A spin-6 Bose gas with collision energies 5, 1, 1, 2, 0, 3, 5: bounds for all particle numbers

N bosons of spin f = 6 share one spatial mode, so each has 13 states. With n_F the number of pairs of total spin F = 0, 2, 4, 6, 8, 10, 12,
H = 5 n₀ + n₂ + n₄ + 2 n₆ + 3 n₁₀ + 5 n₁₂.
Bound the ground-state energy E_N for every N, and the energy per pair e = lim 2E_N/N².

Bounds are rounded outwards (lower ones down, upper ones up), and the certificate's constant and x_F terms down. Gaps and percentages come from the printed numbers, and pair fractions are rounded to sum to 1.

The energy per pair is linear in the fractions x_F of pairs with each F, and any condensate bounds it from above. In one Zeeman state the x_F are squared Clebsch–Gordan coefficients, and the energies are about 5 for |6⟩, 4.043 for |5⟩, 2.805 for |4⟩, 2.918 for |3⟩, 2.684 for |2⟩, 2.600 for |1⟩ and 2.883 for |0⟩. The lowest has x = (0, 21/143, 280/2431, 420/3553, 360/2717, 16170/96577, 2376/7429). Among all superpositions of two Zeeman states, the following have the two lowest interior minima. The state √p |5⟩ + √(1 − p) |−3⟩ has at most (93/23) p² + 2.9178 (1 − p)² + 1.7441 p(1 − p), which is at most 2.116 at p = 0.392. The state √p |4⟩ + √(1 − p) |−4⟩ has at most (8580/3059) p² + (8580/3059) (1 − p)² + 3.0123 p(1 − p), which is at most 2.156 at p = 1/2. Varying all 13 amplitudes gives e ≤ 2.045, with x ≈ (0.00083, 0.14564, 0.00705, 0.11071, 0.31774, 0.21203, 0.20600).

For k = 1, …, 12, the rank-k multipole's square, N + 2 Σ R_k(F) n_F with the 6j symbol R_k(F) = 13{6 6 F; 6 6 k}, isn't negative. So G_k = Σ R_k(F) x_F ≥ −1/(N − 1), which tends to 0. Minimizing over the x_F under such conditions bounds e from below. Start from e ≥ 0 at x₈ = 1, and each time impose the violated one that gains most. Bounds come from the unrounded minima.
1. G₆ = (14212 x₀ − 1938 x₂ − 3800 x₄ + 5253 x₆ − 4710 x₈ + 5797 x₁₀ + 484 x₁₂)/14212 is −0.331 there. Imposing G₆ ≥ 0 gives e ≥ 0.945, at x₆ ≈ 0.473 and x₈ ≈ 0.527. In its place, G₁ (which was −0.14) would give 0.714, G₂ (which was −0.48) would give 0.377 and G₅ (which was −0.18) would give 0.286.
2. G₁ = (−42 x₀ − 39 x₂ − 32 x₄ − 21 x₆ − 6 x₈ + 13 x₁₀ + 36 x₁₂)/42 is −0.312 there. Imposing G₁ ≥ 0 gives e ≥ 1.280, at x₆ ≈ 0.076, x₈ ≈ 0.548 and x₁₀ ≈ 0.376. In its place, G₅ (which was −0.18) would give 1.176 and G₂ (which was −0.32) would give 1.065.
3. G₂ = (770 x₀ + 609 x₂ + 280 x₄ − 105 x₆ − 370 x₈ − 275 x₁₀ + 484 x₁₂)/770 is −0.408 there. Imposing G₂ ≥ 0 gives e ≥ 1.959, at x₂ ≈ 0.206, x₈ ≈ 0.318, x₁₀ ≈ 0.314 and x₁₂ ≈ 0.162. In its place, G₃ (which was −0.023) would give 1.326.
4. G₃ = (−308 x₀ − 184 x₂ + 19 x₄ + 140 x₆ + 58 x₈ − 132 x₁₀ + 121 x₁₂)/308 is −0.134 there. Imposing G₃ ≥ 0 gives e ≥ 2.003, at x₂ ≈ 0.1551, x₆ ≈ 0.0966, x₈ ≈ 0.3307, x₁₀ ≈ 0.2162 and x₁₂ ≈ 0.2014. In its place, G₁₀ (which was −0.031) would give 1.978.
5. G₅ = (−5236 x₀ − 578 x₂ + 2320 x₄ − 903 x₆ − 930 x₈ + 1749 x₁₀ + 484 x₁₂)/5236 is −0.00168 there. Imposing G₅ ≥ 0 gives e ≥ 2.005, at x₂ ≈ 0.154, x₄ ≈ 0.002, x₆ ≈ 0.096, x₈ ≈ 0.330, x₁₀ ≈ 0.217 and x₁₂ ≈ 0.201.
All 12 now hold. As Σ x_F = 1,
5 x₀ + x₂ + x₄ + 2 x₆ + 3 x₁₀ + 5 x₁₂ ≥ 2.005 + 2.642 G₆ + 1.739 G₁ + 1.773 G₂ + 0.5801 G₃ + 0.7798 G₅ + 1.6789 x₀,
so for every N, 2.005 N(N − 1) − 7.5139 N ≤ 2E_N ≤ 2.045 N(N − 1). This certificate is rounded.

Unrounded, the best condensate has, for k ≤ 8, G₁ ≈ 1.6×10⁻⁵, G₂ ≈ 0.0046, G₃ ≈ 0.013, G₄ ≈ 0.17, G₅ ≈ 0.00056, G₆ ≈ 0.0082, G₇ ≈ 0.13, G₈ ≈ 0.043. With its energy rounded up to 2.045, the excess of 0.04 over 2.005 comes from the certificate's terms (multiplier times value in the unrounded state), led by 2.642·0.00820 for G₆ (54%), 1.773·0.00456 for G₂ (20%), 0.5801·0.0128 for G₃ (19%) and 1.6789·0.000831 for x₀ (3%). The other 4% is rounding and smaller terms.

Any q of the bosons have at least the q-particle ground energy, so that energy per pair also bounds e. It can be taken for the plain H, or after subtracting the best multiples of the G_k.
q | levels | e ≥, plain | e ≥, with G_k | gap | time
2 | 7 | 0.000 | 2.005 | 7.8% | 2 ms
3 | 25 | 0.544 | 2.005 | 7.8% | 0.2 s
4 | 86 | 0.647 | 2.005 | 7.8% | 0.4 s
6 | 676 | 1.336 | 2.005 | 7.8% | 2 s
Gaps are shares of 233/91 − 2.045, the gain over the mean pair energy. So 2.005 ≤ e ≤ 2.045. With the energy capped at that upper bound, the linear program proves that the optimal condensate has x₀ ≤ 0.024 and a spin per boson, √(42 G₁), of at most 0.95.

At finite N, the bounds on E_N are:
N | ≥ (same certificate) | ≥ (linear program at this N) | ≤ (diagonalization) | ≤ (condensate)
4 | −3.0 | 0.6 | 3.9 | 12.3
5 | 1.2 | 3.7 | 11.7 | 20.5
6 | 7.5 | 10.3 | 20.1 | 30.7
8 | 26.0 | 29.4 | 40.9 | 57.3
9 | 38.3 | 41.9 | 56.1 | 73.7